An off-centre donor in a parabolic well and a perpendicular magnetic field

The confinement has ω_z = 0.25, and B = 0.2 lies along z. In effective atomic units and without spin, H = ½(p + A)² + 0.03125(z − 0.5)² − 1/r, with A = (−0.1y, 0.1x, 0). Enclose E, the lowest level with L_z = m = 0, in the 3D continuum.

Bounds, including intermediate ones, are rounded outwards (lower ones down, upper ones up), and each ε up to which W ≥ 0 is proved is rounded down. Gaps and percentages come from the printed numbers.

In this sector H = H₀ − 1/r with H₀ = ½p² + 0.005ρ² + 0.03125z² − 0.03125z + 0.0078125, where ρ² = x² + y². Its transverse frequency is 0.1. Its spectrum in the sector starts at E₀ = 0.1 + 0.5·0.25 = 0.225.

Dropping the harmonic terms leaves the Coulomb level n = 1, so E ≥ −1/2. By the diamagnetic inequality, 0.485(p + A)² − 1/r ≥ −0.5/0.97. The rest of H is at least 0.0246, so E ≥ −0.4909. Giving 0.475p² to the attraction puts its level n = 1 at −0.5/0.95. Then H₀ − 0.475p² starts at 0.225·√0.05 ≥ 0.0503. Together, E ≥ −0.4761. From above, the trial function e^(−λr) with nℓ = 1s has ⟨H⟩ = 0.5λ² − λ + 0.0078125 + 0.04125/λ², and λ = 1.1 gives E ≤ −0.4530.

To prove E ≥ ε, show that H − ε has no negative eigenvalue. For a share t of the kinetic energy, write H − ε = [t(p² + λ²)/2 − 1/r] + W. The bracket is diagonal in the Sturmians, which are Coulomb functions with the common exponent λ and ⟨1/r⟩ = 1. Its entries are tλn − 1, with n = radial nodes + ℓ + 1, so only the first few are negative. If W ≥ 0, then W ≥ WP(PWP)⁻¹PW for any projector P (Aronszajn), and with P on a few Sturmians that leaves a finite matrix. For one function φ, with w = ⟨s, Wφ⟩ on each Sturmian s, the determinant changes sign, so that one negative eigenvalue is lifted, if ⟨φ, Wφ⟩ + Σw²/(tλn − 1) < 0. Sturmians left out of a table have w = 0.

Take t = 0.781, λ = 1.2 and ε = −0.4581. Then H₀ − 0.3905p² starts at 0.225·√0.219 ≥ 0.10529. That is at least ε + tλ²/2 = 0.10422, so W ≥ 0. For the single Sturmian φ with nℓ = 1s,
  Wφ = [0.2628/r − 0.2540875 + 0.005ρ² + 0.03125z² − 0.03125z]φ.
The table has each operator's element between s and φ at λ = 1. By scaling, w is their sum with the weights −0.2540875/1.2 ≈ −0.21174, 0.005/1.2³ ≈ 0.0028935, 0.03125/1.2³ ≈ 0.018084 and −0.03125/1.2² ≈ −0.021701, plus 0.2628 for s = φ.
s (nℓ) | overlap | ρ² | z² | z | w | tλn − 1 | w²/(tλn − 1)
1s | 1 | 2 | 1 | 0 | 0.07493 | −0.0628 | −0.08940
2s | −√2/2 | −3√2 | −3√2/2 | 0 | 0.09908 | 0.8744 | 0.01123
2p | 0 | 0 | 0 | √2 | −0.03069 | 0.8744 | 0.001077
3s | 0 | 2√3 | √3 | 0 | 0.04135 | 1.8116 | 9.438e-4
3p | 0 | 0 | 0 | −√2/2 | 0.01534 | 1.8116 | 1.3e-4
3d | 0 | −√6 | √6 | 0 | 0.03721 | 1.8116 | 7.643e-4
4s | 0 | −1 | −1/2 | 0 | −0.01194 | 2.7488 | 5.2e-5
4d | 0 | 1 | −1 | 0 | −0.01519 | 2.7488 | 8.4e-5
The last column and ⟨φ, Wφ⟩ = 0.07493 add up to −1.9e-4 < 0. That lifts the bracket's only negative entry, so E ≥ −0.4581.

Now P takes all Sturmians with n ≤ N. The upper bound is Rayleigh–Ritz's in the same shells, with its own λ, and both are checked in interval arithmetic.
N | functions | λ | t | lower | upper | gap/binding | seconds, given λ
1 | 1 | 1.2 | 0.781 | −0.45795 | −0.4530 | 0.0073 | 0.01
2 | 3 | 1.1 | 0.883 | −0.45757 | −0.4560 | 0.0023 | 0.01
3 | 6 | 1.2 | 0.7812 | −0.457319 | −0.45718 | 2.0e-4 | 0.02
5 | 15 | 1.2 | 0.7812 | −0.4573025 | −0.4572977 | 7.0e-6 | 0.02
7 | 28 | 1.5 | 0.5418 | −0.45730136 | −0.45730113 | 3.4e-7 | 0.03
The binding energy obeys 0.68230113 ≤ E₀ − E ≤ 0.68230136, and relative gaps use its lower end. The earlier lower bounds fall short of the best upper one by 6.3% (free atom), 4.9% (diamagnetic inequality), 2.8% (shared kinetic energy) and 0.12% (one-function projection).

Perturbation theory from −1/2 adds 0.04906 at first order, and −0.006097 (ℓ = 0), −0.002197 (ℓ = 1) and −0.002297 (ℓ = 2) at second order. Its total, −0.46153, is below the best lower bound by 0.62% of the binding energy.

At N = 3 and λ = 1.2, a small t leaves more Sturmians with tλn < 1, and a large t makes W ≥ 0 fail sooner:
t | 1/(tλ) | W ≥ 0 is proved up to ε = | lower
0.08 | 10.4 | 0.1582 | none found
0.2 | 4.17 | 0.0572 | none found
0.4 | 2.08 | −0.1138 | −0.45794
0.7812 | 1.07 | −0.4573 | −0.457319
0.89 | 0.936 | −0.5662 | −0.567

The best Ritz function's moments (uncertified), with the first trial's in brackets, are ⟨1/r⟩ ≈ 1.06 (1.10), ⟨ρ²⟩ ≈ 1.75 (1.65), ⟨z²⟩ ≈ 0.778 (0.826) and ⟨z⟩ ≈ 0.0784 (0). The weights of ℓ = 0, 1 and 2 are 0.9970, 0.0020 and 0.0010.

Other levels, bounded the same way:
sector | level | lower | upper | level − E ≥ | ≤
m = −1 | 1 | −0.07941 | −0.07938 | 0.37789 | 0.37793
m = −2 | 1 | 0.00674 | 0.00675 | 0.46404 | 0.46406
m = −3 | 1 | 0.04628 | 0.04629 | 0.50358 | 0.50360

Varying B:
B | E₀ | binding at least | at most
0.07 | 0.16 | 0.62520 | 0.62521
0.14 | 0.195 | 0.65684 | 0.65685
0.2 | 0.225 | 0.68230 | 0.68231
0.28 | 0.265 | 0.71408 | 0.71409